Frustrating spins 1/2 and 1 on a 9-site fragment of the body-centred cubic lattice

Sites 1, 2, 3, 4, 7, 8, 9 have spin s = 1/2; sites 5, 6 have spin s = 1. H = Σ J Sᵢ·Sⱼ over 14 bonds:
J = 2 on 1–5, 1–6, 2–5, 3–5, 3–6, 4–6, 5–9, 6–9
J = −1 on 3–7, 3–8, 7–9, 8–9
J = x on 2–7, 4–8
As x rises from 0, bound the first point x* at which the ground state's total spin changes.

Bounds are rounded outwards (lower ones down, upper ones up), and the intercepts and slopes of the states' lines are rounded up. Percentages come from the printed bounds.

Write H = A + xB. For x ≤ 0, Lieb–Mattis applies to the sublattices {1,2,3,4,7,8,9} and {5,6}, of spins 7×1/2 = 7/2 and 2×1 = 2, so S = 3/2. Let E be the lowest energy with S = 3/2, and F that of the other 5 sectors. Certified diagonalization (<0.1 s) gives, at x = 0:
S | multiplets | energy ≥ | slope ⟨B⟩ ≤
1/2 | 62 | −11.714 | 0.001
3/2 | 83 | −12.342 | 0.377
5/2 | 62 | −9.873 | 0.407
7/2 | 29 | −5.967 | 0.464
9/2 | 8 | −0.409 | 0.491
The one sector left out has energy ≥ 6.999.

Split B into solvable pieces:
  S₂·S₇ ≥ −(1/2)×(1/2 + 1) = −0.75; likewise S₄·S₈
So B ≥ −2×0.75 = −1.5. By Weyl, F ≥ −11.714 − 1.5x while E's state at x = 0 gives E ≤ −12.341 + 0.377x, so x* ≥ 0.627/1.877 ≥ 0.334.

E and F are concave, so they lie above their chords and below their states' lines ⟨A⟩ + x⟨B⟩. The spin holds while one of E's lines is under F's chords, and has changed once one of F's lines is under E's chords. A coarse scan first finds the spin changed at x = 1.5, so start there.
x = 1.5: E ≥ −11.901 with line −12.145 + 0.164x, and F ≥ −12.319 (S = 1/2) with line −10.912 − 0.937x.
  −12.341 + 0.377x minus F's chord is −0.627 at 0 and 0.5435 at 1.5, so x* ≥ 1.5×0.627/1.1705 ≥ 0.80.
  −10.912 − 0.937x minus E's chord is 1.43 at 0 and −0.4165 at 1.5, so x* ≤ 1.5×1.43/1.8465 ≤ 1.17.
x = 1: E ≥ −12.011 with line −12.279 + 0.27x, and F ≥ −11.892 (S = 1/2) with line −11.118 − 0.773x.
  [0, 1] is safe: at worst, at 1, −12.009 < −11.892.
  −12.279 + 0.27x minus F's chord is −0.117 at 1 and 0.445 at 1.5, so x* ≥ 1 + 0.5×0.117/0.562 ≥ 1.104.
  −11.118 − 0.773x minus E's chord is 0.12 at 1 and −0.3765 at 1.5, so x* ≤ 1 + 0.5×0.12/0.4965 ≤ 1.121.
x = 1.13: E ≥ −11.9771 with line −12.2556 + 0.2466x, and F ≥ −11.9944 (S = 1/2) with line −11.0746 − 0.8139x.
  −12.2556 + 0.2466x minus F's chord is −0.117 at 1 and 0.017458 at 1.13, so x* ≥ 1 + 0.13×0.117/0.134458 ≥ 1.1131.
  −11.0746 − 0.8139x minus E's chord is 0.1225 at 1 and −0.017207 at 1.13, so x* ≤ 1 + 0.13×0.1225/0.139707 ≤ 1.1140.

So 1.1131 ≤ x* ≤ 1.1140. The width is 0.081% of the lower end, and Weyl's bound reached 30% of that end. To first order in x, S = 1/2 would cross at (−11.714 + 12.342)/(0.377 − 0.001) ≈ 1.67. Classical spins start to cant near 1.14. Further diagonalization finds a ground state with S = 1/2 at x = 1.12, 1.5, 2, 3, 5 and 10.